A donor in a prolate valley and a magnetic field

The masses along x, y and z are 1, 1 and 10. In effective atomic units H = ½(p_x + A_x)² + ½(p_y + A_y)² + 0.05p_z² − 1/r, with A = 0.1(−y, x, 0) for a field B = 0.2. Enclose E, the lowest level with L_z = m = −1 and odd parity under z → −z, in the 3D continuum.

Bounds are rounded outwards (lower ones down, upper ones up). Gaps and percentages come from the printed numbers.

Without the attraction the spectrum starts at E₀ = 0.1, the lowest Landau level.

Lowering every inverse mass to 0.1 and dropping the harmonic term leaves a Coulomb level with n = 3, so E ≥ −1/(2·0.1·3²) − 0.1 ≥ −0.6556. The kinetic energy contains 0.05(p_x² + p_y² + p_z²) and 0.45(p_x² + p_y²). Each can take part of the charge, as a Coulomb problem in 3 and 2 dimensions with n ≥ 3 and 3/2. Shares in the ratio 0.9 : 2.025 give E ≥ −1/5.85 − 0.1 ≥ −0.2710. From above, the trial function r² e^(−λr) with nℓ = 3d has ⟨H⟩ = (43/140)λ² − (1/3)λ − 0.1 + 0.04/λ², and λ = 0.8 gives E ≤ −0.1075.

To prove E ≥ ε, show that H − ε has no negative eigenvalue. For a share t of the kinetic energy, write H − ε = [t(p² + λ²)/2 − 1/r] + W. The bracket is diagonal in the Sturmians, which are Coulomb functions with the common exponent λ and ⟨1/r⟩ = 1. Its entries are tλn − 1, with n = radial nodes + ℓ + 1, so only the first few are negative. W is a sum of squares ‖Xψ‖². Projecting each Xψ on a few Sturmians can only lower it, and leaves a finite matrix (Bazley–Fox).

Take t = 0.1, λ = 2.4 and ε = −0.2081, so that W = 0.45|p_x − ip_y − 0.1i(x − iy)|² + 0.0005(x² + y²) + 0.0001 in this sector, where |X|² means X†X. Drop the last term, which is positive. Let c₁ to c₈ be ψ's coefficients on (nℓ) = 3d, 4d, 5d, 5g, 6d, 6g, 7d, 7g. The bracket is nonnegative on all others, and on these it gives
  −0.28c₁² − 0.04c₂² + 0.2c₃² + 0.2c₄² + 0.44c₅² + 0.44c₆² + 0.68c₇² + 0.68c₈².
Projected on n ≤ 5, the term in |p_x − ip_y − 0.1i(x − iy)|² adds
  1.583(c₁ + 0.4234c₂ − 0.2294c₃ + 0.6035c₄ − 0.1412c₅ + 0.1999c₆ + 0.006332c₇ − 0.007827c₈)²
  + 1.360(c₂ + 0.1625c₃ − 0.06253c₄ − 0.4554c₅ + 0.6497c₆ + 0.01907c₇ − 0.02357c₈)².
The term in x² + y² adds
  8.681e-4(c₁ − (√6/2)c₂ + (√21/7)c₃ − (5√14/28)c₄ − (√14/28)c₅ + (√35/28)c₆)²
  + 0.001302(c₂ − (3√14/7)c₃ + (5√21/63)c₄ + (3√21/14)c₅ − 0.7476c₆ − (√21/21)c₇ + 0.2697c₈)²
  + 5.642e-4(c₃ − (31√6/52)c₅ + (3√6/13)c₇)²
  + 6.531e-4(c₄ − (7√10/26)c₆ + (2√55/65)c₈)²
  + 1.315e-4(c₅ − (2/3)c₇)²
  + 4.208e-4(c₆ − (√22/11)c₈)².
The sum has the diagonal 1.30, 1.61, 0.324, 0.783, 0.756, 1.08, 0.681, 0.681. Eliminating c₈ down to c₁ gives the pivots 0.681, 0.681, 1.08, 0.570, 0.763, 0.239, 0.454, 0.036. With no negative pivots, E ≥ −0.2081.

Now every square is projected on n ≤ N + 1 and ℓ ≤ max ℓ + 1. The upper bound is Rayleigh–Ritz's on n ≤ N, with its own λ, and both are checked in interval arithmetic.
N | max ℓ | functions | λ | t | lower | upper | gap/binding | seconds, given λ
3 | 2 | 1 | 2.4 | 0.099 | −0.235 | −0.107 | 0.54 | 0.1
4 | 3 | 2 | 2.2 | 0.099 | −0.201 | −0.110 | 0.38 | 0.1
5 | 4 | 4 | 2 | 0.099 | −0.150 | −0.1307 | 0.081 | 0.1
7 | 6 | 9 | 2 | 0.099 | −0.1403 | −0.1370 | 0.014 | 0.1
9 | 8 | 16 | 2 | 0.099 | −0.13931 | −0.13871 | 0.0025 | 0.1
12 | 11 | 30 | 2 | 0.099 | −0.139178 | −0.139083 | 4.0e-4 | 0.1
16 | 15 | 56 | 2.5 | 0.071 | −0.13915876 | −0.1391554 | 1.4e-5 | 0.1
22 | 19 | 108 | 3 | 0.05 | −0.139158092 | −0.139158002 | 3.8e-7 | 0.2
The binding energy obeys 0.239158002 ≤ E₀ − E ≤ 0.239158092, and relative gaps use its lower end. The earlier lower bounds fall short of the best upper one by 216% (heaviest mass), 55% (split charge) and 29% (the worked projection).

At N = 16 and ε = −0.13915876, W = 0.4645|p_x − ip_y − 0.1i(x − iy)|² + 0.000355(x² + y²) + 0.0145p_z² + 0.00308376. Without the term in |p_x − ip_y − 0.1i(x − iy)|², the bound is −0.59; without x² + y², the bound is −0.1435; without p_z², the bound is −0.153.

Keeping only the lowest angular momenta, at N = 16 and the same λ, with t searched afresh:
max ℓ | its weight in ψ at N = 22 (uncertified) | lower | upper
2 | 0.7827 | −0.204 | −0.111
4 | 0.1821 | −0.1466 | −0.1314
6 | 0.0299 | −0.13999 | −0.1373
8 | 0.0044 | −0.13929 | −0.13878
10 | 6.4e-4 | −0.139178 | −0.139087

The best Ritz function's moments (uncertified), with the first trial's in brackets, are ⟨1/r⟩ ≈ 0.316 (0.267), ⟨x² + y²⟩ ≈ 11.9 (12.5), ⟨z²⟩ ≈ 2.88 (9.38), ⟨p_x² + p_y²⟩ ≈ 0.352 (0.366) and ⟨p_z²⟩ ≈ 0.818 (0.274).

Other levels, bounded the same way:
sector | level | lower | upper | level − E ≥ | ≤
m = 0, even in z | 1 | −0.91778 | −0.91775 | −0.77863 | −0.77859
m = 0, odd in z | 1 | −0.38287 | −0.38286 | −0.24372 | −0.24370
m = −1, even in z | 1 | −0.21712 | −0.21711 | −0.07797 | −0.07795

Varying B:
B | E₀ | binding at least | at most
0.06 | 0.03 | 0.16692 | 0.16693
0.14 | 0.07 | 0.21257 | 0.21258
0.2 | 0.1 | 0.23915 | 0.23916
0.28 | 0.14 | 0.26885 | 0.26886